4-state Potts model on the checkerboard lattice, with J₁, J₂, J₃ and J₄

The infinite checkerboard lattice consists of the integer points (x, y) with x + y odd, with metric R² = x² + y². Only symmetries that also keep the grid of points with x and y both even count. Each site has one of 4 colours s, and H = Σ J δ(sᵢ, sⱼ), counting each pair once, with couplings labelled by symmetry class.

class | R² | example | pairs per site
1 | 2 | (1,0) to (0,1) | 2
2 | 4 | (−1,0) to (1,0) | 1
3 | 8 | (−1,0) to (1,2) | 2
4 | 10 | (3,0) to (0,1) | 4

Bound the ground-state energy per site, E₀, for (J₁, J₂, J₃, J₄) = (−4, −1, 1, 3), (−5, 1, 1, 1), (12, −5, −3, −5), (3, −1, 1, −1), (10, 4, −1, −1) and (−2, 1, 1, −1).

With spatial averages P = ⟨δ(sᵢ, sⱼ)⟩, the energy per site is E = 2J₁P₁ + J₂P₂ + 2J₃P₃ + 4J₄P₄. An inequality that holds in every state of a small cluster can be averaged over all the cluster's symmetry images. That makes it a linear constraint on these moments in any configuration, periodic or not. Below, a, b, c, … are the values on a cluster's sites, in order, and brackets give the classes of their pairs. Each step adds a constraint that the last optimum violates, and minimizes E again. The steps were picked from a wider search, with the final certificate known.

For (−4, −1, 1, 3), E = −8P₁ − P₂ + 2P₃ + 12P₄. Term by term, E ≥ −9 at the moments (P₁, P₂, P₃, P₄) = (1, 1, 0, 0).
On the straight row a (0,−1), b (1,0), c (2,1) [ab, bc in class 1; ac in 3], weights 1, −1, 1 give ⟨Σ N²⟩ = 3 − 4P₁ + 2P₃ ≥ 1, or L₁ = 1 − 2P₁ + P₃ ≥ 0. Here N is the total weight of the sites of one colour, and 4 integers with a given sum have the least Σ N² when as equal as possible. It was −1 at the last optimum; now linear programming gives E ≥ −7 at (1, 1, 1, 0).
On the triangle a (1,0), b (3,0), c (0,1) [ac in 1; ab in 2; bc in 4], weights −1, 1, 1 give ⟨Σ N²⟩ = 3 − 2P₁ − 2P₂ + 2P₄ ≥ 1, or L₂ = 1 − P₁ − P₂ + P₄ ≥ 0. It was −1; now E ≥ −6 at (1, 0, 1, 0).
On (−1,0), (1,0), (0,1) [ac, bc in 1; ab in 2], weights 1, 1, −1 give ⟨Σ N²⟩ = 3 − 4P₁ + 2P₂ ≥ 1, or L₃ = 1 − 2P₁ + P₂ ≥ 0. It was −1; now E ≥ −5 at (2/3, 1/3, 1/3, 0).
On a (0,−1), b (1,0), c (3,0), d (0,1) [ab, bd in 1; ad, bc in 2; ac, cd in 4], weights 1, −1, 1, 1 give ⟨Σ N²⟩ = 4 − 4P₁ + 4P₄ ≥ 1+1, or L₄ = 1 − 2P₁ + 2P₄ ≥ 0. It was −1/3; now E ≥ −9/2 at (1/2, 1/2, 0, 0).
The certificate is E + 9/2 = 2L₁ + L₂ + (3/2)L₄ + 8P₄, in which no term is negative. From above, a search of periodic cells suggests colour 1 at (0,−1), (−1,0), (1,0), (0,1); colour 2 at (1,−2), (2,−1), (−2,1), (−1,2); colour 3 at (2,1), (1,2), (3,2), (2,3); otherwise colour 4, with periods (4,4), (4,−4) (16-site 2√2×2√2 cell). Per cell 16 of 32, 8 of 16, 0 of 32 and 0 of 64 pairs are alike, which matches the optimum, so E₀ = −9/2.
Relative to the ordering energy (a uniformly random configuration’s energy minus this one’s), 5/4 + 9/2 = 23/4, the gap went 78%, 43%, 26%, 8.7%, 0, and dropping one constraint reopens it to 8.7% (L₂) or 8.7% (L₄). Dropping just L₁ costs nothing. As P₃ = L₁ − L₄ + 2P₄, and P₃ ≥ 0 always, any configuration within ε of E₀ has 0 ≤ P₃ ≤ (1/2)ε.

For (−5, 1, 1, 1), E = −10P₁ + P₂ + 2P₃ + 4P₄. With L₁ to L₄, E ≥ −5 at (3/4, 1/2, 1/2, 1/4).
The certificate is E + 5 = 2L₁ + L₃ + 2L₄. Take colour 1 where x − y ≡ 1, 3 mod 8; otherwise colour 2 (8-site cell). Per cell 12 of 16, 4 of 8, 8 of 16 and 8 of 32 pairs are alike, which matches the optimum, so E₀ = −5.
Relative to the ordering energy, −3/4 + 5 = 17/4, dropping one constraint reopens the gap to 24% (L₁), 24% (L₃) or 16% (L₄). For general couplings the multipliers are 2J₃ on L₁, −J₁ − J₂ − 2J₃ − 2J₄ on L₂, −J₁ − 2J₃ − 2J₄ on L₃ and (J₁ + J₂ + 2J₃ + 6J₄)/2 on L₄. Varying J₃ alone, the proof holds for 0 ≤ J₃ ≤ 1. Above 1 the structure is beaten by colour 1 at (1,0), (0,1), (2,1), (1,2); colour 2 at (0,−1), (−1,0), (3,2), (2,3); colour 3 at (1,−2), (−2,1), (1,4), (0,5); otherwise colour 4, with periods (4,4), (4,−4) (16-site 2√2×2√2 cell), with moments (1/2, 0, 0, 0).

For (12, −5, −3, −5), E = 24P₁ − 5P₂ − 6P₃ − 20P₄. With L₁ to L₄, E ≥ −31 at (0, 1, 1, 1).
On (−2,−1), (1,0), (0,1) [bc in 1; ac in 3; ab in 4], weights −1, 1, 1 give ⟨Σ N²⟩ = 3 + 2P₁ − 2P₃ − 2P₄ ≥ 1, or L₅ = 1 + P₁ − P₃ − P₄ ≥ 0. It was −1; now E ≥ −25 at (0, 1, 0, 1).
On the sites of L₂, weights 1, −1, 1 give ⟨Σ N²⟩ = 3 + 2P₁ − 2P₂ − 2P₄ ≥ 1, or L₆ = 1 + P₁ − P₂ − P₄ ≥ 0. It was −1; now E ≥ −20 at (0, 0, 0, 1).
On (0,−1), (3,0), (1,2) [bc in 3; ab, ac in 4], weights −1, 1, 1 give ⟨Σ N²⟩ = 3 + 2P₃ − 4P₄ ≥ 1, or L₇ = 1 + P₃ − 2P₄ ≥ 0. It was −1; now E ≥ −17 at (0, 1/3, 1/3, 2/3).
On the sites of L₄, weights 1, 1, −1, 1 give ⟨Σ N²⟩ = 4 + 4P₁ − 4P₄ ≥ 1+1, or L₈ = 1 + 2P₁ − 2P₄ ≥ 0. It was −1/3; now E ≥ −31/2 at (0, 1/2, 1/2, 1/2).
On a (0,−1), b (1,0), c (3,0), d (0,1), e (1,2), with [ab] for δ(a, b), add these lines, whose means follow the arrows:
  2([ab] + [bd] + [de]) → 6P₁
  −2[bc] → −2P₂
  −[ce] → −P₃
  −([ac] + [ae]) − 2[cd] → −4P₄
Over 4⁵ states the least sum is −3, so L₉ = 3 + 6P₁ − 2P₂ − P₃ − 4P₄ ≥ 0. It was −1/2; now E ≥ −29/2 at (1/4, 1/2, 1/2, 3/4).
The certificate is E + 29/2 = 4L₅ + L₆ + (7/2)L₈ + 2L₉. Take colour 1 where 3x + y ≡ 1, 3 mod 8; otherwise colour 2 (8-site cell). Per cell 4 of 16, 4 of 8, 8 of 16 and 24 of 32 pairs are alike, which matches the optimum, so E₀ = −29/2.
Relative to the ordering energy, −7/4 + 29/2 = 51/4, the gap went 129%, 82%, 43%, 20%, 7.8%, 0, and dropping one constraint reopens it to 16% (L₅), 6.5% (L₈) or 7.8% (L₉). Dropping just L₆ costs nothing. The simpler choice of colour 1 where y ≡ 0 mod 3; colour 2 for 1; otherwise colour 3 (6-site cell) has moments (0, 1/2, 0, 1/2), so the certificate's nonzero term is L₅ = 1/2, and it lies 4·(1/2) = 2 above the lower bound.

For (3, −1, 1, −1), E = 6P₁ − P₂ + 2P₃ − 4P₄. With L₁ to L₉, E ≥ −5/2 at (0, 1/2, 0, 1/2).
The certificate is E + 5/2 = L₆ + (3/2)L₇ + 5P₁ + (1/2)P₃. Take colour 1 where y ≡ 0 mod 3; colour 2 for 1; otherwise colour 3 (6-site cell). Per cell 0 of 12, 3 of 6, 0 of 12 and 12 of 24 pairs are alike, which matches the optimum, so E₀ = −5/2.
For general couplings the multipliers are −J₂ on L₆, (J₂ − 4J₄)/2 on L₇, 2J₁ + J₂ on P₁ and (4J₃ + 4J₄ − J₂)/2 on P₃. Varying J₄ alone, the proof holds for −5/4 ≤ J₄ ≤ −1/4. Above −1/4 the structure is beaten by colour 1 at (0,1), (0,3); colour 2 at (1,0), (3,0); colour 3 at (2,1), (2,3); otherwise colour 4, with periods (4,0), (0,4) (8-site 2×2 cell), with moments (0, 1, 0, 0).

For (10, 4, −1, −1), E = 20P₁ + 4P₂ − 2P₃ − 4P₄. With L₁ to L₉, E ≥ −3 at (0, 0, 1/2, 1/2).
The certificate is E + 3 = 2L₅ + L₈ + 16P₁ + 4P₂. Take colour 1 where 3x + y ≡ 1 mod 8; colour 2 for 5; colour 3 for 3; otherwise colour 4 (8-site cell). Per cell 0 of 16, 0 of 8, 8 of 16 and 16 of 32 pairs are alike, which matches the optimum, so E₀ = −3.
Relative to the ordering energy, 9/2 + 3 = 15/2, dropping one constraint reopens the gap to 13% (L₅) or 4.4% (L₈). The simpler choice of colour 1 at (1,0); colour 2 at (0,1); colour 3 at (0,3); otherwise colour 4, with periods (2,2), (2,−2) (4-site √2×√2 cell) has moments (0, 0, 1, 0), so the certificate's nonzero term is L₈ = 1, and it lies 1 above the lower bound.

For (−2, 1, 1, −1), E = −4P₁ + P₂ + 2P₃ − 4P₄. With L₁ to L₉, E ≥ −5 at (1, 1, 1, 1).
The certificate is E + 5 = L₁ + L₃ + L₇ + 2(1 − P₄). Take colour 1 everywhere. Per cell 4 of 4, 2 of 2, 4 of 4 and 8 of 8 pairs are alike, which matches the optimum, so E₀ = −5.
Relative to the ordering energy, −5/4 + 5 = 15/4, dropping one constraint reopens the gap to 27% (L₃) or 27% (L₇). Dropping just L₁ costs nothing. For general couplings the multipliers are −J₁ − J₂ on L₁, J₂ on L₃, J₁ + J₂ + 2J₃ on L₇ and −2J₁ − 2J₂ − 4J₃ − 4J₄ on (1 − P₄). Varying J₂ alone, the proof holds for 0 ≤ J₂ ≤ 2.

The searches whose results were kept took 0.08 s, with candidate clusters and inequalities already listed.